A sum of squares for two coupled anharmonic coordinates

(a) A particle in two dimensions has H = −∇² + V with V = x⁴/2 + y⁴ + x²y − xy (ħ²/2m = 1). E₀ is its lowest energy. Enclose E₀ between a sum of squares and a Gaussian.
(b) As in (a), with V = 2x⁴ + y⁴ + x²y − xy.
(c) As in (a), with V = 9x⁴ + y⁴ + x²y − xy.

Bounds are rounded outwards (lower ones down, upper ones up). Gaps and percentages come from the rounded numbers as printed.

(a) For any real vector field W, H = ΣAᵢ†Aᵢ + U with Aᵢ = ∂ᵢ + Wᵢ and U = V + div W − |W|². So E₀ ≥ min U.

W = (x/2, y/2) has div W = 1 and |W|² = x²/4 + y²/4, so
  U = x⁴/2 + y⁴ + x²y − x²/4 − xy − y²/4 + 1
    = (1/2)(x² − y² − 3/4)² + (1/2)(y² − 1)² + (xy + x/2 − 1/2)² + (1/4)(x + 1)² − 9/32
and E₀ ≥ −9/32 > −0.282.

W = (2x/3 − y/3 + 1/12, −x/3 + y + 1/3) has div W = 5/3 and |W|² = 5x²/9 − 10xy/9 + 10y²/9 − x/9 + 11y/18 + 17/144, so
  U = x⁴/2 + y⁴ + x²y − 5x²/9 + xy/9 − 10y²/9 + x/9 − 11y/18 + 223/144
    = (1/2)(x² − y²/5 + 3y/5 − 34/45)² + (49/50)(y² + 3y/49 − 47/63)² + (1/5)(xy + x + 5/18)² + (4/245)(y − 301/144)² + 3271/5184
and E₀ ≥ 3271/5184 > 0.630.

W = (3x/4 − y/4 + 1/8, 3x²/8 − x/4 + 5y/4 + 3/80) has div W = 2 and |W|² = 9x⁴/64 − 3x³/16 + 15x²y/16 + 209x²/320 − xy + 13y²/8 + 27x/160 + y/32 + 109/6400, so
  U = 23x⁴/64 + y⁴ + 3x³/16 + x²y/16 − 209x²/320 − 13y²/8 − 27x/160 − y/32 + 12691/6400
    = (23/64)(x² + 6x/23 + 2y/23 − 241/230)² + (y² − 67/80)² + (139/1840)(x − 15y/139 + 51/278)² + (129/2780)(y + 69/172)² + 48269/55040
and E₀ ≥ 48269/55040 > 0.876.

Upper bound. Let ψ² be Gaussian with covariance C = [[α, κ], [κ, β]] and mean (x₀, y₀), so that its kinetic energy is tr C⁻¹/4. Here ⟨V⟩ = x₀⁴/2 + 3x₀²α + 3α²/2 + y₀⁴ + 6y₀²β + 3β² + x₀²y₀ + 2x₀κ + y₀α − x₀y₀ − κ. With α = 1/2, β = 1/3, κ = 1/12, x₀ = −1/8 and y₀ = −1/6, E₀ ≤ (12/23 + 18/23) + (3265/8192 + 505/1296 − 41/384 − 5/48) < 1.882.

So 0.876 ≤ E₀ ≤ 1.882, a gap of 40% of the zero-point energy (2.51). Numerically (uncertified) E₀ ≈ 1.8038. On the same scale the lower bounds −0.282, 0.630 and 0.876 miss it by 83%, 47% and 37%, and the upper by 3.1%.

(b) W = (x, y) has div W = 2 and |W|² = x² + y², so
  U = 2x⁴ + y⁴ + x²y − x² − xy − y² + 2
    = 2(x² − y²/4 − 3/8)² + (7/8)(y² − 11/14)² + (xy + x/2 − 1/2)² + (1/4)(x + 1)² + 19/28
and E₀ ≥ 19/28 > 0.67.

W = (x − y/4 + 1/40, −x/4 + y + 1/8) has div W = 2 and |W|² = 17x²/16 − xy + 17y²/16 − x/80 + 19y/80 + 13/800, so
  U = 2x⁴ + y⁴ + x²y − 17x²/16 − 17y²/16 + x/80 − 19y/80 + 1587/800
    = 2(x² + y/4 − 93/320)² + (y² − 21/32)² + (1/10)(x + 1/16)² + (1/8)(y + 17/80)² + 441/320
and E₀ ≥ 441/320 > 1.37.

Upper bound. Here ⟨V⟩ = 2x₀⁴ + 12x₀²α + 6α² + y₀⁴ + 6y₀²β + 3β² + x₀²y₀ + 2x₀κ + y₀α − x₀y₀ − κ. With α = 1/3, β = 1/3, κ = 1/30, x₀ = −1/30 and y₀ = −1/10, E₀ ≤ (25/33 + 25/33) + (271801/405000 + 10603/30000 − 107/3000 − 11/300) < 2.47.

So 1.37 ≤ E₀ ≤ 2.47, a gap of 43% of the zero-point energy (2.56). Numerically (uncertified) E₀ ≈ 2.362. On the same scale the lower bounds 0.67 and 1.37 miss it by 66% and 39%, and the upper by 4.2%.

(c) W = (x, y) has div W = 2 and |W|² = x² + y², so
  U = 9x⁴ + y⁴ + x²y − x² − xy − y² + 2
    = 9(x² − y²/9 − 1/9)² + (8/9)(y² − 11/16)² + 2(xy + x/4 − 1/4)² + (7/8)(x + 1/7)² + 297/224
and E₀ ≥ 297/224 > 1.32.

W = (2x, y) has div W = 3 and |W|² = 4x² + y², so
  U = 9x⁴ + y⁴ + x²y − 4x² − xy − y² + 3
    = 9(x² − y²/18 − 5/18)² + (35/36)(y² − 23/35)² + (xy + x/2 − 1/2)² + (3/4)(x + 1/3)² + 163/105
and E₀ ≥ 163/105 > 1.55.

Upper bound. Here ⟨V⟩ = 9x₀⁴ + 54x₀²α + 27α² + y₀⁴ + 6y₀²β + 3β² + x₀²y₀ + 2x₀κ + y₀α − x₀y₀ − κ. With α = 1/6, β = 1/3, κ = 0, x₀ = 0 and y₀ = 0, E₀ ≤ (3/2 + 3/4) + (3/4 + 1/3) = 10/3 < 3.34.

So 1.55 ≤ E₀ ≤ 3.34, a gap of 54% of the zero-point energy (3.32). Numerically (uncertified) E₀ ≈ 3.253. On the same scale the lower bounds 1.32 and 1.55 miss it by 58% and 51%, and the upper by 2.6%.